A particle in a convex triangle

The vertices are A(0, 0), B(7, 1) and C(3, 3). Bound the lowest eigenvalue λ of the continuum −∇² with hard walls.

Bounds are rounded outwards (lower ones down, upper ones up), and mean energies are rounded up. Gaps come from the printed bounds.

Each side has a linear function d that vanishes on it, and a point's distance from it is d/|∇d|.

side | function | length | value at (3, 3/2) | length/distance
AB | d₁ = 7y − x | 5√2 | 15/2 | 20/3
BC | d₂ = 9 − x − 2y | 2√5 | 3 | 10/3
CA | d₃ = x − y | 3√2 | 3/2 | 4

The area is S = 9, the perimeter P = 15.786, and the last column adds up to Q = 14.000. As d₁ + 2d₂ + 3d₃ = 18, the inradius is R ≤ 18/(5√2 + 2√5 + 3√2) ≤ 1.141. With j = 2.4048255… the first zero of J₀, the classical inequalities for convex regions give:

name | inequality | bound
Hersch | λ ≥ (π/2R)² | 1.895
Makai | λ ≥ (πP/4S)² | 1.897
Faber–Krahn | λ ≥ πj²/S | 2.018
Pólya–Szegő | λ ≤ j²Q/2S | 4.499
Pólya | λ ≤ (πP/2S)² | 7.591

Next, |∇ψ|² = (1/10)(∂xψ − 3∂yψ)² + (1/10)(3∂xψ + ∂yψ)². The longest chords in these directions are (9/11)×(1, −3) (between C and (42/11, 6/11)) and (9/5)×(3, 1) (between A and (27/5, 9/5)). On a chord t×v, the squared derivative along v costs at least π²/t², so λ ≥ π²(121/810 + 5/162) ≥ 1.778.

Barta's bound is the infimum of −∇²φ/φ for a positive φ. With φ = d₁ d₂^0.8 d₃^0.7 that ratio is

0.8/d₂² + 0.42/d₃² + 20.8/(d₁d₂) + 11.2/(d₁d₃) − 1.12/(d₂d₃).

Exact Bernstein coefficients on 18 triangles show it to be at least 1.86. At (3.2, 1.7), where d = (8.7, 2.4, 1.5), it is 1.869. This bound is below Faber–Krahn's.

Crouzeix–Raviart elements prove λ₂ ≥ 5.58, so Temple's bound is mean − variance/(5.58 − mean). The trial states are d₁d₂d₃ times a polynomial. The mean energy and variance below belong to the polynomial that is best for Temple, and Rayleigh's upper bound has its own.

degree | terms | mean | variance | Temple | Rayleigh | gap/Rayleigh | time
0 | 1 | 3.803 | 11.3 | no bound | 3.803 | – | 5 ms
1 | 3 | 3.439 | 5.34 | 0.944 | 3.433 | 73% | 5 ms
2 | 6 | 3.245 | 1.204 | 2.729 | 3.160 | 14% | 7 ms
4 | 15 | 3.113 | 0.141 | 3.055 | 3.099 | 1.4% | 10 ms
6 | 28 | 3.097 | 0.030 | 3.084 | 3.096 | 0.39% | 20 ms
8 | 45 | 3.0955 | 0.0145 | 3.0896 | 3.0953 | 0.18% | 30 ms

Lehmann–Goerisch with 481 quintic finite-element functions gives 3.095189 ≤ λ ≤ 3.095190. At C, with 108.4°, ψ grows as r^1.66, but these polynomials as r².